Handy–Bessis bounds for the potential 5r + r⁴ (five dimensions, ℓ = 0)

A particle in five dimensions has H = ½p² + V(r), with V = 5r + r⁴ and ħ = m = 1. Its angular momentum is ℓ = 0. Bound the lowest level of this sector, E₀.

Bounds, including derived ones, are rounded outwards (lower ones down, upper ones up). Widths and widening factors come from the printed numbers.

The reduced radial function u obeys −0.5u″ + Uu = Eu, with U = r⁻² + 5r + r⁴, and vanishes at the origin like r². The lowest state has no node, so μₜ = ∫rᵗ Gu dr, with G = r², are the moments of a positive measure. For a test function Gh, (H − E)Gh = GR with
  R = −0.5h″ − 2r⁻¹h′ + (r⁴ + 5r − E)h.
At E = E₀, ∫GRu dr = 0. Taking h = rᵗ gives
  μₜ₊₄ + 5μₜ₊₁ − Eμₜ − 0.5t(t + 3)μₜ₋₂ = 0
With μ₀ = 1, in terms of E, μ₁, μ₋₁, μ₂ and μ₃,
  μ₄ = E − 5μ₁
  μ₅ = Eμ₁ + 2μ₋₁ − 5μ₂
  μ₆ = 5 + Eμ₂ − 5μ₃
  μ₇ = −5E + 34μ₁ + Eμ₃

Their Hankel matrix must be positive, also when weighted by r⁻¹. For instance,
  μ₂μ₄ − μ₃² = Eμ₂ − 5μ₁μ₂ − μ₃² ≥ 0
  μ₃μ₅ − μ₄² = −E² + 10Eμ₁ − 25μ₁² + Eμ₁μ₃ − 5μ₂μ₃ + 2μ₃μ₋₁ ≥ 0
Where that fails, some h has R > 0, which the integral above forbids at E₀. At E = 7.6,
  h = r² − 3.3r + 2.9
  h′ = 2r − 3.3
  h″ = 2
  R = r⁶ − 3.3r⁵ + 2.9r⁴ + 5r³ − 24.1r² + 39.58r − 27.04 + 6.6r⁻¹
R is positive for r > 0, with minimum 0.24 at r ≈ 0.655. As h > 0 too, the local energy E + R/h exceeds E, and E₀ > 7.6 (Barta).
At E = 11,
  h = r⁴ − 5r³ + 7.5r² − 1.5r − 2.85
  h′ = 4r³ − 15r² + 15r − 1.5
  h″ = 12r² − 30r + 15
  R = r⁸ − 5r⁷ + 7.5r⁶ + 3.5r⁵ − 38.85r⁴ + 92.5r³ − 104r² + 47.25r − 6.15 + 3r⁻¹
R is positive for r > 0, with minimum 0.038 at r ≈ 1.25. Here h changes sign at r ≈ 1.56. Kept only where h < 0, so that hR < 0, the test function is a trial state of energy below E, so E₀ < 11.
The table has the best bounds found as more moments are used, each with an exactly checked h. Diagonalization guides the search for E. The interval's width is relative to the first excitation energy in this sector, E₁ − E₀ ≈ 6.48.

moments up to | matrix size | E₀ | width | seconds
r⁴ | 3 | ≥ −0.1 | — | 0.04
r⁶ | 4 | ≥ 8.0 | — | 0.05
r⁸ | 5 | [8.4, 10.5] | 0.32 | 0.07
r¹⁰ | 6 | [8.91, 9.13] | 0.034 | 0.09
r¹² | 7 | [9.0509, 9.086] | 0.0054 | 0.1
r¹⁴ | 8 | [9.0515, 9.0555] | 6.2×10⁻⁴ | 0.1
r¹⁶ | 9 | [9.05481, 9.05538] | 8.8×10⁻⁵ | 0.2
r²⁰ | 11 | [9.0549141, 9.054933] | 2.9×10⁻⁶ | 0.3
r²⁴ | 13 | [9.05491664, 9.05491708] | 6.8×10⁻⁸ | 0.4

With moments up to r¹⁰: leaving out the matrix weighted by r⁻¹ widens the interval to [−1.4, 18.1], by a factor of 89. Any positive factor may multiply both the measure and the test function, which changes the recursion. With moments up to r¹⁰, and factors scaled to the diagonalized state's size:

factor | E₀ | width
exp(−r) | [9.033, 9.22] | 0.029
exp(−3r) | [8.97, 9.087] | 0.018
exp(−8r) | [8.94, 9.6] | 0.10
exp(−0.6r²) | [9.0500, 9.063] | 0.0020
exp(−1.6r²) | [9.0527, 9.0572] | 6.9×10⁻⁴
exp(−4r²) | [−110.3, 9.8] | 19

With the factor exp(−1.6r²),
  R = −0.5h″ + (3.2r − 2r⁻¹)h′ + (r⁴ − 5.12r² + 5r + 8 − E)h
  μₜ₊₄ − 5.12μₜ₊₂ + 5μₜ₊₁ + [1.6(2t + 5) − E]μₜ − 0.5t(t + 3)μₜ₋₂ = 0
At E = 8.93,
  h = r² − 0.8r + 6
  h′ = 2r − 0.8
  h″ = 2
  R = r⁶ − 0.8r⁵ + 0.88r⁴ + 9.096r³ − 29.25r² + 28.184r − 10.58 + 1.6r⁻¹
R is positive for r > 0, with minimum 0.11 at r ≈ 0.958. Also h > 0, so E₀ > 8.93.
At E = 9.063,
  h = r⁴ − 2.2r³ + 0.9r² − 0.02r − 6.8
  h′ = 4r³ − 6.6r² + 1.8r − 0.02
  h″ = 12r² − 13.2r + 1.8
  R = r⁸ − 2.2r⁷ − 4.22r⁶ + 16.244r⁵ − 10.671r⁴ − 14.179r³ + 25.5193r² − 14.24274r + 2.7284 + 0.04r⁻¹
R is positive for r > 0, with minimum 0.0046 at r ≈ 0.690. Here h changes sign at r ≈ 2.35, so E₀ < 9.063.

moments up to | E₀ with this factor | width | seconds
r⁴ | ≥ 7.9 | — | 0.05
r⁶ | [8.96, 9.46] | 0.077 | 0.07
r⁸ | [9.007, 9.061] | 0.0083 | 0.09
r¹⁰ | [9.0527, 9.0572] | 6.9×10⁻⁴ | 0.1
r¹² | [9.05481, 9.05523] | 6.5×10⁻⁵ | 0.1
r¹⁴ | [9.054879, 9.0549203] | 6.4×10⁻⁶ | 0.2
r¹⁶ | [9.0549158, 9.0549202] | 6.8×10⁻⁷ | 0.2
r²⁰ | [9.05491668, 9.05491673] | 7.7×10⁻⁹ | 0.3

Perturbation theory about the Coulomb potential −6/r, whose lowest state is r² exp(−3r), multiplies that state by 1 + h₁ + h₂ + …, with
  h₁ = (2430r − 885r² − 140r³ − 90r⁴ − 54r⁵)/810
  h₂ = (363039600r² − 216733300r³ + 36431325r⁴ + 6855030r⁵ + 4857930r⁶ + 10549440r⁷ + 2355885r⁸ + 782460r⁹ + 183708r¹⁰)/82668600
Its partial sums, of the terms as rounded, compare with the best bounds on E₀ as follows.

order | energy term | sum | (sum − nearer bound)/(E₁ − E₀)
0 and 1 | 269/27 ≈ 9.963 | 9.963 | 0.14
2 | ≈ −3.958 | 6.005 | −0.47
3 | ≈ 57.008 | 63.013 | 8.3
4 | ≈ −2169.990 | −2106.977 | −330

Let E* be the lowest level for ℓ = 1. With test functions r³ exp(−1.6r²) h,
  R = −0.5h″ + (3.2r − 3r⁻¹)h′ + (r⁴ − 5.12r² + 5r + 11.2 − E)h
  μₜ₊₄ − 5.12μₜ₊₂ + 5μₜ₊₁ + [1.6(2t + 7) − E]μₜ − 0.5t(t + 5)μₜ₋₂ = 0
  μ₄ = −11.2 + E − 5μ₁ + 5.12μ₂
  μ₅ = −14.4μ₁ + Eμ₁ + 3μ₋₁ − 5μ₂ + 5.12μ₃
  μ₆ = (−31465 + 3200E − 16000μ₁ + 5384μ₂ + 625Eμ₂ − 3125μ₃)/625
At E = 11.9,
  h = r² − r + 10
  h′ = 2r − 1
  h″ = 2
  R = r⁶ − r⁵ + 4.88r⁴ + 10.12r³ − 50.5r² + 47.5r − 14 + 3r⁻¹
R is positive for r > 0, with minimum 0.64 at r ≈ 1.12. Also h > 0, so E* > 11.9.
At E = 12.19,
  h = r⁴ − 2r³ + 0.7r² − 0.05r − 7.54
  h′ = 4r³ − 6r² + 1.4r − 0.05
  h″ = 12r² − 12r + 1.4
  R = r⁸ − 2r⁷ − 4.42r⁶ + 15.19r⁵ − 9.314r⁴ − 13.464r³ + 24.1418r² − 13.8105r + 2.5646 + 0.15r⁻¹
R is positive for r > 0, with minimum 0.010 at r ≈ 0.744. Here h changes sign at r ≈ 2.31, so E* < 12.19.
Moments up to r²⁰ put E* in [12.17698765, 12.17698771], and E* − E₀ in [3.12207092, 3.12207103].